Ising triangular-lattice fragment of six spins with a mode that reaches one spin

With Pauli matrices X, Y, Z, and no cut-off on the quanta, whose energy is the unit,
H = h + a†a + gV(a + a†), g = 0.8,
h = X₁ + X₂ + X₃ + X₄ + X₅ + X₆ + 0.5(Z₁Z₂ + Z₂Z₃ + Z₃Z₄ + Z₃Z₅ + Z₄Z₅ + Z₄Z₆),
V = Z₂.
Enclose the lowest energy E.

Bounds are rounded outwards (lower ones down, upper ones up). Gaps come from the printed numbers.

h has the lowest level −6.337. With |A|² = A†A, dropping |a + gV|² leaves h − 0.64V² ≥ −6.977, where
V² = 1.
The bound ignores the commutators
C = [h, V] = −2iY₂,
D = [V, C] = −4X₂,
C†C = 4.

Eigenstates have ⟨[H, Va]⟩ = ⟨(C − V)a − gV²⟩ = 0. Adding cg times this and its adjoint turns the square into |a + g(1 − c)V − gcC|², and leaves h − g²[(1 + c²)V² − c(1 − c)D + c²C†C]. Its lowest level, a lower bound on E for any c, is at least −6.795 at c = 0.1, −6.747 at 0.15, −6.728 at 0.2, −6.736 at 0.25 and −6.773 at 0.3 (near the best of eleven values tried, 10 ms in all). For c = 0.2 the operator is
h − 0.6656V² + 0.1024D − 0.0256C†C = −0.768 + X₁ + X₃ + X₄ + X₅ + X₆ + 0.5904X₂ + 0.5(Z₁Z₂ + Z₂Z₃ + Z₃Z₄ + Z₃Z₅ + Z₄Z₅ + Z₄Z₆).

The adiabatic bound works with the coordinate q = (a + a†)/2 instead. The zero-point energy of an oscillator of frequency κ gives a†a ≥ (1 − κ²)q² − (1 − κ)/2, and what is left can be minimized at each q. The lowest level of h + 1.6qV is concave in q, so it lies above its chords, and its slope is at most 1.6 in size. At q = 0, ±0.2, …, ±1 it is at least −6.337, −6.397, −6.555, −6.775, −7.029, −7.303. With κ = 0.4 the worst piece is −6.013 − 1.27q + 0.84q² − 0.3, at q ≈ 0.756, so E ≥ −6.794. A finer and wider grid gives −6.791 at κ = 0.4, and a coherent state at q = 0.6 gives E ≤ −6.414.

Ritz gives −6.554 with 1 quantum, −6.601 with 2 and −6.61524 with 4. From below, E ≥ x if every 64×64 pivot Fₙ = h + n − x − (n + 1)g²VFₙ₊₁⁻¹V is positive, where a completed square shows Fₙ ≥ n/2 for large n. With that and Ritz at 16 quanta, E is in [−6.6155615, −6.6155614] (70 ms). Relative to the shift from h's level (≈ 0.279) the gaps are 130% (square), 40% (commutator) and 63% (adiabatic).

uncertified means | h | D
lowest level at c = 0 | −6.34 | 3.75
at c = 0.2 | −6.33 | 3.61
Ritz state, with ⟨a†a⟩ ≈ 0.20 | −6.16 | 2.96

As g varies, with the lower bounds on the left:
g | square | commutator (c) | adiabatic (κ) | E | coherent state
0.2 | −6.377 | −6.361 (0.2) | −6.362 (0.95) | [−6.352, −6.351] | −6.336
0.4 | −6.497 | −6.434 (0.2) | −6.439 (0.82) | [−6.398, −6.397] | −6.336
0.6 | −6.697 | −6.555 (0.2) | −6.576 (0.6) | [−6.482, −6.481] | −6.336
0.8 | −6.977 | −6.728 (0.2) | −6.791 (0.4) | [−6.616, −6.615] | −6.414
1.2 | −7.777 | −7.247 (0.2) | −7.505 (0.2) | [−7.134, −7.133] | −7.050
1.6 | −8.897 | −8.207 (0.1) | −8.582 (0.1) | [−8.123, −8.122] | −8.106